Bounds on the charge dispersion of a superconducting island with Josephson energy −5 cos φ − 0.2 cos 2φ − 5 cos 4φ − 2.4 cos 6φ

A superconducting island has H = 4(n − g)² + V in units of its charging energy e²/2C, with V = −5 cos φ − 0.2 cos 2φ − 5 cos 4φ − 2.4 cos 6φ. The phase φ has period 2π, and n = −i d/dφ counts Cooper pairs, with no cut-off. The offset charge is g. Bound the charge dispersion, Δ, which is the ground energy at g = ½ minus that at g = 0.

Bounds, including derived ones, are rounded outwards (lower ones down, upper ones up). The relative width of Δ's interval comes from the printed numbers.

Gauging g away makes ψ periodic at g = 0 and antiperiodic at g = ½. Let E₀ be the lowest periodic level, and E₊ and E₋ the lowest even and odd antiperiodic ones, so that Δ = min(E₊, E₋) − E₀. In z = cos φ, V = −76.8z⁶ + 75.2z⁴ − 3.6z² − 5z − 2.4. Each of these states has the sign of a known function G, so μₜ = ∫zᵗ Gψ dφ are moments of a positive measure (Handy and Bessis). Write (H − E)Gh = GR, with primes for d/dz. Then ∫GRψ = 0 for h = zᵗ is their recursion, and their Hankel minors are nonnegative.
For E₀, with G = 1 and μ₀ = 1:
  R = (4z² − 4)h″ + 4zh′ + (−76.8z⁶ + 75.2z⁴ − 3.6z² − 5z − 2.4 − E)h
  −76.8μₜ₊₆ + 75.2μₜ₊₄ − 3.6μₜ₊₂ − 5μₜ₊₁ + [0.8(5t² − 3) − E]μₜ − 4t(t − 1)μₜ₋₂ = 0
  μ₆ = (−12 − 5E − 25μ₁ − 18μ₂ + 376μ₄)/384
  μ₇ = (8μ₁ − 5Eμ₁ − 25μ₂ − 18μ₃ + 376μ₅)/384
  μ₈ = (−2484 − 235E − 1175μ₁ + 2418μ₂ − 240Eμ₂ − 1200μ₃ + 16808μ₄)/18432
  μ₄μ₆ − μ₅² = (−12μ₄ − 5Eμ₄ − 25μ₁μ₄ − 18μ₂μ₄ + 376μ₄² − 384μ₅²)/384 ≥ 0
For E₊, with G = cos(φ/2) and μ₀ = 1:
  R = (4z² − 4)h″ + (8z − 4)h′ + (−76.8z⁶ + 75.2z⁴ − 3.6z² − 5z − 1.4 − E)h
  −76.8μₜ₊₆ + 75.2μₜ₊₄ − 3.6μₜ₊₂ − 5μₜ₊₁ + [0.2(20t² + 20t − 7) − E]μₜ − 4tμₜ₋₁ − 4t(t − 1)μₜ₋₂ = 0
  μ₆ = (−7 − 5E − 25μ₁ − 18μ₂ + 376μ₄)/384
  μ₇ = (−20 + 33μ₁ − 5Eμ₁ − 25μ₂ − 18μ₃ + 376μ₅)/384
  μ₈ = (−2249 − 235E − 3095μ₁ + 4578μ₂ − 240Eμ₂ − 1200μ₃ + 16808μ₄)/18432
  μ₄μ₆ − μ₅² = (−7μ₄ − 5Eμ₄ − 25μ₁μ₄ − 18μ₂μ₄ + 376μ₄² − 384μ₅²)/384 ≥ 0
For E₋, with G = sin(φ/2) and μ₀ = 1:
  R = (4z² − 4)h″ + (8z + 4)h′ + (−76.8z⁶ + 75.2z⁴ − 3.6z² − 5z − 1.4 − E)h
  −76.8μₜ₊₆ + 75.2μₜ₊₄ − 3.6μₜ₊₂ − 5μₜ₊₁ + [0.2(20t² + 20t − 7) − E]μₜ + 4tμₜ₋₁ − 4t(t − 1)μₜ₋₂ = 0
  μ₆ = (−7 − 5E − 25μ₁ − 18μ₂ + 376μ₄)/384
  μ₇ = (20 + 33μ₁ − 5Eμ₁ − 25μ₂ − 18μ₃ + 376μ₅)/384
  μ₈ = (−2249 − 235E + 745μ₁ + 4578μ₂ − 240Eμ₂ − 1200μ₃ + 16808μ₄)/18432
  μ₄μ₆ − μ₅² = (−7μ₄ − 5Eμ₄ − 25μ₁μ₄ − 18μ₂μ₄ + 376μ₄² − 384μ₅²)/384 ≥ 0

An h with R > 0 contradicts this, and so excludes E. For G = 1 and E = −2.8,
  h = z⁸ + 3z⁷ + 2z⁶ − 1.7z⁵ − 0.5z⁴ + 0.1z³ + 4.83z + 5.8
  h′ = 8z⁷ + 21z⁶ + 12z⁵ − 8.5z⁴ − 2z³ + 0.3z² + 4.83
  h″ = 56z⁶ + 126z⁵ + 60z⁴ − 34z³ − 6z² + 0.6z
  R = −76.8z¹⁴ − 230.4z¹³ − 78.4z¹² + 356.16z¹¹ + 185.2z¹⁰ − 151.32z⁹ + 196.6z⁸ + 221.896z⁷ − 370.34z⁶ − 309.324z⁵ + 163.46z⁴ + 122.252z³ − 21.03z² − 10.148z + 2.32
R is positive for −1 < z < 1, with minimum 0.092 at z ≈ 0.806. As h > 0 too, the local energy E + R/h exceeds E, and E₀ > −2.8 (Barta).
For G = 1 and E = −2.2,
  h = −z⁸ − 3z⁷ − 2z⁶ + 1.4z⁵ + 0.5z⁴ − 5.3z − 5.7
  h′ = −8z⁷ − 21z⁶ − 12z⁵ + 7z⁴ + 2z³ − 5.3
  h″ = −56z⁶ − 126z⁵ − 60z⁴ + 28z³ + 6z²
  R = 76.8z¹⁴ + 230.4z¹³ + 78.4z¹² − 333.12z¹¹ − 185.2z¹⁰ + 121.08z⁹ − 196z⁸ − 175.4z⁷ + 365.36z⁶ + 242.66z⁵ − 156.74z⁴ − 92.92z³ + 23.02z² + 8.36z + 1.14
R is positive for −1 < z < 1, with minimum 0.33 at z ≈ 0.944. Here h < 0, so the local energy E + R/h is below E, and E₀ < −2.2.
For G = cos(φ/2) and E = −3.2,
  h = z⁶ − 0.5z⁴ + 0.3z + 1.23
  h′ = 6z⁵ − 2z³ + 0.3
  h″ = 30z⁴ − 6z²
  R = −76.8z¹² + 113.6z¹⁰ − 41.2z⁸ − 28.04z⁷ + 77.136z⁶ + 1.06z⁵ − 68.404z⁴ + 6.92z³ + 18.072z² − 3.21z + 1.014
R is positive for −1 < z < 1, with minimum 0.12 at z ≈ 0.758. Also h > 0, so E₊ > −3.2.
For G = cos(φ/2) and E = −1.5,
  h = −z⁶ − z⁵ + z⁴ + 0.3z³ + 0.05z² − 1.2z − 1.5
  h′ = −6z⁵ − 5z⁴ + 4z³ + 0.9z² + 0.1z − 1.2
  h″ = −30z⁴ − 20z³ + 12z² + 1.8z + 0.1
  R = 76.8z¹² + 76.8z¹¹ − 152z¹⁰ − 98.24z⁹ + 74.96z⁸ + 123.32z⁷ − 47.74z⁶ − 192.42z⁵ + 105.62z⁴ + 82.5z³ − 38.995z² − 9.82z + 4.25
R is positive for −1 < z < 1, with minimum 0.099 at z ≈ 0.382. Here h changes sign at z ≈ −0.863. Kept only where h < 0, so that hR < 0, the test function is a trial state of energy below E, so E₊ < −1.5.
Together these prove only E₊ − E₀ < 1.3. The table has the best bounds found as more moments are used, each with an exactly checked h. Diagonalization guides the search for E.

moments up to | E₀ | E₊ | E₋ | Δ | seconds
z⁶ | [−12.7, 10.0] | [−11.7, 11.1] | [−11.7, 11.0] | ≤ 23.7 | 0.1
z⁸ | [−9.0, 3.4] | [−8.4, 3.5] | [−2.5, 7.0] | ≤ 12.5 | 0.1
z¹⁰ | [−6.1, 1.2] | [−5.2, 1.0] | [0.4, 3.9] | ≤ 7.1 | 0.2
z¹² | [−3.5, −1.3] | [−3.0, −1.7] | [1.9, 2.77] | ≤ 1.8 | 0.2
z¹⁶ | [−2.56, −2.45] | [−2.473, −2.409] | [2.423, 2.445] | ≤ 0.151 | 0.3
z²⁰ | [−2.5092, −2.5072] | [−2.4428, −2.4415] | [2.43461, 2.43527] | [0.0644, 0.0677] | 0.5
z²⁴ | [−2.508189, −2.508158] | [−2.442179, −2.442164] | [2.4349382, 2.4349423] | [0.065979, 0.066025] | 0.7

The last interval for Δ has a width of 7.0×10⁻⁴ times its midpoint. At g = ½ the ground state is even about φ = 0 in this gauge, and the first excitation energy lies in [4.8771022, 4.8771213].

The same method gives Δ as the capacitance is scaled, with V and the unit of energy kept.

factor | Δ
0.5 | [0.51178, 0.51245]
1 | [0.065979, 0.066025]
2 | [0.0025638, 0.0025655]
3 | [0.00014868, 0.00014891]